Exactly solvable pieces for the spin-1/2 Heisenberg model on the frustrated bilayer square lattice, J = (3/4, 1, −1)

Spins 1/2 sit on the infinite frustrated bilayer square lattice. Its 2D cell has two sites (A1, A2), and A1(1,0) is A1 shifted by (1,0) cells. Each cell's nine bonds form three symmetry classes:
class 1, J₁ = 3/4: A1–A1(1,0), A1–A1(0,1), A2–A2(1,0), A2–A2(0,1) (in a layer, making separate nets)
class 2, J₂ = 1: A1–A2 (rungs, making dimers)
class 3, J₃ = −1: A1–A2(1,0), A1–A2(−1,0), A1–A2(0,1), A1–A2(0,−1) (diagonals between the layers, making separate nets)
H = Σ J Sᵢ·Sⱼ counts each bond once, with ħ = 1. Bound the ground-state energy per site, e.

Decimal bounds are rounded outwards (lower ones down, upper ones up). Gaps and percentages come from the printed numbers.

Let cₖ be the mean of ⟨S·S⟩ over class k. The classes have 2, 1/2 and 2 bonds per site, so e = (3/2)c₁ + (1/2)c₂ − 2c₃. An operator inequality on a small piece, averaged over its symmetry copies, constrains c₁, c₂ and c₃ in any state. Minimizing e under such constraints gives a lower bound. A piece's sites are numbered as listed, and a sum of spins shares its letter with its quantum number.

Single bonds allow −3/4 ≤ c₁, c₂, c₃ ≤ 1/4, so e ≥ −2, with the optimum c = (−3/4, −3/4, 1/4).

Stars.
(a) On the four-arm star {A1, A2, A1(1,0), A1(−1,0), A1(0,1)}, K = S₂+S₃+S₄+S₅ and T = S₁+K give S₁·K = (1/2)T(T+1) − (1/2)K(K+1) − 3/8, with minimum −3/2 at (K, T) = (2, 3/2) (next −1 at (1, 1/2), then 0 at (0, 1/2)). Its bonds 1–3, 1–4, 1–5 (class 1) and 1–2 (class 2) give 3c₁ + c₂ ≥ −3/2, which the last optimum's −3 violates.
By c₃ ≤ 1/4 and (a), e = 2(−c₃) + (1/2)(3c₁ + c₂) ≥ −1/2 − 3/4 = −5/4, now at c = (−1/4, −3/4, 1/4).

Simplices.
(b) On the triangle {A1, A2, A2(1,0)}, T = S₁+S₂+S₃ gives S₁·S₂ + S₁·S₃ + S₂·S₃ = (1/2)T(T+1) − 9/8, with minimum −3/4 at T = 1/2 (next 3/4 at 3/2). Its bonds 2–3 (class 1), 1–2 (class 2) and 1–3 (class 3) give c₁ + c₂ + c₃ ≥ −3/4, which the last optimum's −3/4 just meets.
They gain nothing, as c = (−1/4, −3/4, 1/4) still satisfies the one inequality kept for these pieces.

Complete multipartite pieces.
(c) On the square {A1, A2(1,0), A2, A1(1,0)} (opposite corners first), K = S₁+S₂, L = S₃+S₄ and T = K+L give K·L = (1/2)T(T+1) − (1/2)L(L+1) − (1/2)K(K+1), with minimum −2 at (K, L, T) = (1, 1, 0) (next −1 at (1, 1, 1)). Its bonds 1–4, 2–3 (class 1) and 1–3, 2–4 (class 2) give 2c₁ + 2c₂ ≥ −2, which the last optimum's −2 just meets.
They gain nothing, as c = (−1/4, −3/4, 1/4) still satisfies all 9 inequalities kept for these pieces. The others aren't listed here.

Pieces with weighted inner bonds gain nothing, as c = (−1/4, −3/4, 1/4) still satisfies all 91 inequalities kept for these pieces, which aren't listed here.

Trial states give upper bounds.
Put A2 down and A1 up, reversing with each step along the first or second axis. Then 4 of 4, 1 of 1 and 0 of 4 bonds are antiparallel, so c = (−1/4, −1/4, 1/4) and e ≤ −1.
On each antiparallel bond, with i up and j down, now apply exp(−2iθ SˣᵢSʸⱼ), and write s = sin θ, u = cos θ. These gates commute, and a partner of spin S shortens a site's mean spin by u^(2S). Summing 2S over a site's partners gives m = 5. With g = uᵐ⁻¹, a gated bond's ⟨S·S⟩ is multiplied by gᵢgⱼ + s(gᵢ + gⱼ), and any other's by u^(2S) for each partner that its ends don't share:
  c₁ = −(1/4)u⁸ − (1/2)su⁴
  c₂ = −(1/4)u⁸ − (1/2)su⁴
  c₃ = (1/4)u⁶
At s = 0.13, c ≈ (−0.29635, −0.29635, 0.23754) and e ≤ −1.0677.

Each row keeps the pieces above it, except in the last column. Gaps run from the exact fractions above to the −1.0677 of the gated state, relative to its magnitude.
pieces added | inequalities kept for these pieces (the strongest for each left side) | e ≥ | gap | e ≥ from these and single bonds
single bonds | 6 | −2.0000 | 87% | −2.0000
stars | 19 | −1.2500 | 17% | −1.2500
simplices | 1 | −1.2500 | 17% | −1.7500
complete multipartite pieces | 9 | −1.2500 | 17% | −1.5000
pieces with weighted inner bonds | 91 | −1.2500 | 17% | −1.2500
The last column also rests on:
  4c₁ ≥ −2, from equal weights on the square {A1, A1(1,1), A1(1,0), A1(0,1)} (opposite corners first)
  6c₁ + 2c₂ + c₃ ≥ −11/4, from weights 2 (1–2, 1–3, 1–4, 1–5) and 1 (4–5) on the 5-site piece {A1, A1(1,0), A1(−1,0), A2, A1(0,1)}
  for simplices, e = c₁ + (5/2)(−c₃) + (1/2)(c₁ + c₂ + c₃) ≥ −3/4 − 5/8 − 3/8 = −7/4
  for complete multipartite pieces, e = 2(−c₃) + (1/4)(2c₁ + 2c₂) + (1/4)(4c₁) ≥ −1/2 − 1/2 − 1/2 = −3/2
  for pieces with weighted inner bonds, e = (9/4)(−c₃) + (1/4)(6c₁ + 2c₂ + c₃) ≥ −9/16 − 11/16 = −5/4
Of the inequalities kept in all rows together, 115 aren't printed above, as no bound in the table needs them.

So −1.2500 ≤ e ≤ −1.0677. The gated state leaves slack 0.0125 in c₃ ≤ 1/4 and 0.3146 in (a). Multiplied by 2 and 1/2, that is 14% and 86% of the gap of 0.1823. With e ≤ −1.0677, single bonds and the lettered inequalities force −0.584 ≤ c₁ ≤ −0.128; c₃ ≥ 0.158.